Bazley's bounds for two particles on a sphere around a magnetic monopole, with softened dipolar repulsion

Two charged particles on a sphere that is pierced evenly by six flux quanta have H = ½(π₁² + π₂²) + V, with V = 10/(1 + r³) along the chord r, for unit radius. The π are kinetic momenta, every Landau level is kept, and there is no Zeeman term. E is the lowest level with total angular momentum 0, whose states are spatially symmetric.

Bounds are rounded outwards (lower ones down, upper ones up). Gaps come from the printed numbers.

Write the state as f(r) times the free state in the lowest Landau level. On f, H = 3 + K + V, and means ⟨…⟩ have the weight r¹³ on [0, 2]. Here Krᵏ = ¼k(k + 14) rᵏ − k(k + 12) rᵏ⁻², so Kr² = −28 + 8r² and Kr⁴ = −64r² + 18r⁴. ⟨Krᵏ⟩ = 0 and ⟨r⟩ = 28/15 give ⟨r²⟩ = 7/2, ⟨r³⟩ = 112/17, ⟨r⁴⟩ = 112/9, ⟨r⁵⟩ = 448/19, ⟨r⁶⟩ = 224/5, ⟨r⁷⟩ = 256/3, ⟨r⁸⟩ = 1792/11, ⟨r⁹⟩ = 7168/23 and ⟨r¹¹⟩ = 28672/25.

K has eigenfunctions f₀ = 1, f₁ = 1 − (2/7)r² and f₂ = 1 − (9/14)r² + (45/448)r⁴, at 0, 8 and 18, and ⟨f₁²⟩ = ⟨1 − (4/7)r² + (4/49)r⁴⟩ = 1 − 2 + 64/63 = 1/63 and ⟨f₂²⟩ = ⟨1 − (9/7)r² + (963/1568)r⁴ − (405/3136)r⁶ + (2025/200704)r⁸⟩ = 1 − 9/2 + 107/14 − 81/14 + 2025/1232 = 1/1232. If P projects on the first n, Schwarz's inequality gives Bazley's V ≥ P(PV⁻¹P)⁻¹P. K plus this smaller operator is an n × n matrix with all other levels untouched, so its levels are lower bounds. V⁻¹ = (1 + r³)/10 needs
⟨f₀|1 + r³|f₀⟩ = ⟨1 + r³⟩ = 1 + 112/17 = 129/17
⟨f₀|1 + r³|f₁⟩ = ⟨1 − (2/7)r² + r³ − (2/7)r⁵⟩ = 1 − 1 + 112/17 − 128/19 = −48/323
⟨f₁|1 + r³|f₁⟩ = ⟨1 − (4/7)r² + r³ + (4/49)r⁴ − (4/7)r⁵ + (4/49)r⁷⟩ = 13733/142443
⟨f₀|1 + r³|f₂⟩ = ⟨1 − (9/14)r² + r³ + (45/448)r⁴ − (9/14)r⁵ + (45/448)r⁷⟩ = 4/2261
⟨f₁|1 + r³|f₂⟩ = ⟨1 − (13/14)r² + r³ + (891/3136)r⁴ − (13/14)r⁵ − (45/1568)r⁶ + (891/3136)r⁷ − (45/1568)r⁹⟩ = −2076/364021
⟨f₂|1 + r³|f₂⟩ = ⟨1 − (9/7)r² + r³ + (963/1568)r⁴ − (9/7)r⁵ − (405/3136)r⁶ + (963/1568)r⁷ + (2025/200704)r⁸ − (405/3136)r⁹ + (2025/200704)r¹¹⟩ = 282035/64067696.
Normalized, V⁻¹ ≈ [[0.7588, −0.1180, 0.006210], [−0.1180, 0.6074, −0.1589], [0.006210, −0.1589, 0.5423]], which is inverted before rounding.
n = 1 gives the level 10/(129/17) ≈ 1.318 < 8, so E − 3 ≥ 1.317.
For n = 2, inverting and adding K gives [[1.359, 0.264], [0.264, 9.698]], with lowest eigenvalue 5.5285 − √(4.1695² + 0.264²) ≈ 1.351 < 18, so E − 3 ≥ 1.350.
For n = 3, inverting and adding K gives [[1.361, 0.282, 0.067], [0.282, 9.841, 0.536], [0.067, 0.536, 20.000]], with lowest eigenvalue 1.352 < 30, so E − 3 ≥ 1.351.

Rayleigh–Ritz in the same functions gives upper bounds. Here are the bounds on E − 3, with gaps relative to V's shift of this level, about 1.35.
n | lower | upper | gap
1 | 1.317 | 1.362 | 3.3%
2 | 1.3505 | 1.3519 | 0.10%
4 | 1.3516536 | 1.3516559 | 0.00017%
8 | 1.35165570213 | 1.35165570278 | 4.8×10⁻⁸%
Altogether 4.35165570213 ≤ E ≤ 4.35165570278.